Young-diagram inequalities for the SU(3) chain with pendant triangles

For each n ∈ ℤ, the sites aₙ, bₙ and cₙ have three states (colours), P swaps two sites, and

H = Σₙ [2 [P(aₙ, aₙ₊₁) + P(bₙ, cₙ)] + P(aₙ, bₙ) + P(aₙ, cₙ)].

Bound the ground-state energy per cell, e, in exact rationals.

Bounds are rounded outwards (lower ones down, upper ones up), but values after ≈ are rounded to the nearest. The gap and percentages come from the printed bounds, and the one after “at most” is rounded up.

Averaged over n, let x = ⟨P(aₙ, aₙ₊₁)⟩, y = ⟨P(aₙ, bₙ) + P(aₙ, cₙ)⟩/2 and z = ⟨P(bₙ, cₙ)⟩, so that e = 2x + 2y + 2z. A block here is two groups of sites, with one coupling inside each and one between them. The sum P(A) of all swaps in a group equals Σ(column − row) over the boxes of its Young diagram, which has at most three rows and is written by row lengths. The swaps across are P(A; B) = P(A ∪ B) − P(A) − P(B), and α⊗β → γ gives the diagrams of A, B and A ∪ B. A block's lowest level, averaged over its images under the lattice's symmetries, is a linear inequality on the means, and a linear program combines these.

Single bonds give x ≥ −1, y ≥ −1 and z ≥ −1, so e ≥ −2 − 2 − 2 = −6. Such blocks of three gain nothing in x, y and z alone.

Blocks of four sites:
- P(b₁, c₁, a₂; a₁) is least for [21]⊗[1] → [211], at −2 − 0 = −2, so x + 2y ≥ −2 (the last optimum had −3).
- P(a₁, b₂, a₃; a₂) is least for [21]⊗[1] → [211], at −2 − 0 = −2, so 2x + y ≥ −2 (was −3).
Then e = (2/3)(x + 2y) + (2/3)(2x + y) + 2z ≥ −4/3 − 4/3 − 2 = −14/3 ≈ −4.6667. An optimal point is x = −2/3, y = −2/3, z = −1.

Blocks of five sites:
- P(a₁, b₂, c₂, a₃; a₂) is least for [22]⊗[1] → [221], at −2 − 0 = −2, tied with [31]⊗[1] → [311], so x + y ≥ −1 (was −4/3).
Then e = 2(x + y) + 2z ≥ −2 − 2 = −4. An optimal point is x = 0, y = −1, z = −1. Such blocks of six gain nothing in x, y and z alone.

All two-group blocks of up to six among seven consecutive sites (ordered a₁, b₁, c₁, a₂, …), with 10 unknowns, stay at −4.

From above, take products of antisymmetrized blocks. A swap is −1 inside one, and between blocks its mean is the chance of equal colours. Periods of 1, 2, 3 and 4 cells were searched.
- Single sites, repeated every two cells: give colour 1 to a₁, b₂, colour 2 to b₁, a₂ and colour 3 to c₁, c₂. Then x = 0, y = 0 and z = 0, so e ≤ 0.
- Pairs, repeated every three cells: antisymmetrize b₁c₁ in colours {1, 2}, a₂a₃ in colours {1, 2}, b₂c₂ in colours {1, 3} and b₃c₃ in colours {1, 3}; give colour 3 to a₁. Then x = (2×0 − 1)/3 = −1/3, y = (2×0 + 4×1/4)/6 = 1/6 and z = −1, so e ≤ −7/3 ≈ −2.3333.
- Up to three sites, repeated every cell: antisymmetrize a₁b₁c₁ in a singlet. Then x = 1/3, y = −1 and z = −1, so e ≤ −10/3 ≈ −3.3333.

Numerically, weighted clusters of 9 sites certify e ≥ −4.00001 (0.9 s for the best cluster tried), and a matrix-product state of bond dimension 32 certifies e ≤ −3.949 (3 s). The gap between the rational bounds −4 and −10/3 is 0.667, about 11% of the best upper bound's depth below the infinite-temperature energy of 2. By the numerical bounds, the rational lower bound's own error is at most 8% of that gap.

The matrix-product state has x = −0.245, y = −0.730 and z = −1.000 (uncertified).

With coupling J on the x and z bonds, e = Jx + 2y + Jz. The inequalities above give:

J | optimal x, y, z | e ≥
0 to 2 | 0, −1, −1 | −2 − J
2 to 4 | −1, 0, −1 | −2J